Densest packings on the centred rectangular lattice that avoid given separations

The infinite centred rectangular lattice consists of the integer points (x, y) with x + y even, with metric R² = x² + 2y². Each site has an occupation n = 0 or 1. Pairs fall into symmetry classes, and no two particles may form a pair of an excluded class.

class | R² | example | pairs per site
2 | 4 | (0,0) to (2,0) | 1
3 | 8 | (0,0) to (0,2) | 1
4 | 11 | (0,0) to (3,1) | 2
5 | 12 | (0,0) to (2,2) | 2
9 | 27 | (0,0) to (3,3) | 2

Bound the greatest density θ of this hard-core gas, over all configurations, when the excluded classes are {3, 5}, {2, 3, 5}, {2, 3, 4, 5} or {2, 3, 4, 5, 9}.

An inequality that holds in every state of a small cluster can be averaged over all the cluster's symmetry images. That makes it a linear constraint on θ = ⟨n⟩ in any configuration, periodic or not. Below, a, b, c, … are the values on a cluster's sites, in order, and brackets give the classes of their pairs.

Excluding {3, 5}.
On the pair a (0,0), b (0,2) [excluded], ⟨(1−a)(1−b)⟩ = 1 − 2θ ≥ 0. Hence θ ≤ 1/2.
With particles only where y ≡ 0, 1 mod 4 (4-site cell), θ = 1/2 is attained.

Excluding {2, 3, 5}.
On the right triangle a (0,0), b (2,0), c (0,2) [all pairs excluded], only one particle fits, so 1 − 3θ ≥ 0. Hence θ ≤ 1/3.
On the rectangle a (0,0), b (2,0), c (0,2), d (2,2) [all pairs excluded], only one particle fits, so 1 − 4θ ≥ 0. Hence θ ≤ 1/4.
With particles only where 2x + y ≡ 0, 1 mod 8 (8-site cell), θ = 1/4 is attained.

Excluding {2, 3, 4, 5}.
On a (0,0), b (2,0), c (−1,1), d (1,1), e (3,1), f (0,2), g (2,2), add these lines, whose means follow the arrows:
  d − (c + e) − 2(a + b + f + g) → −9θ
  ac + be + cf + eg − (ad + bd + df + dg) → 0, in a further class 1, with R² = 3
Over 17 allowed states the least sum is −2, so 2 − 9θ ≥ 0. Hence θ ≤ 2/9.
With particles only where 2x + y ≡ 0, 1 mod 9 (9-site cell), θ = 2/9 is attained.

Excluding {2, 3, 4, 5, 9}.
On a (1,−1), b (−2,0), c (0,0), d (2,0), e (4,0), f (1,1), g (−2,2), k (0,2), l (2,2), m (4,2), o (1,3), add:
  −(a + o) − 2(b + c + d + e + f + g + k + l + m) → −20θ
Over 41 allowed states the least sum is −4, so 1 − 5θ ≥ 0. Hence θ ≤ 1/5.
With particles only where x − 5y ≡ 0, 4 mod 20 (10-site cell), θ = 1/5 is attained.

excluded classes | sites in the largest cluster that the bound uses | upper bound | packing's density | gap relative to that density
{3, 5} | 2 | 1/2 | 1/2 | 0
{2, 3, 5} | 4 | 1/4 | 1/4 | 0
{2, 3, 4, 5} | 7 | 2/9 | 2/9 | 0
{2, 3, 4, 5, 9} | 11 | 1/5 | 1/5 | 0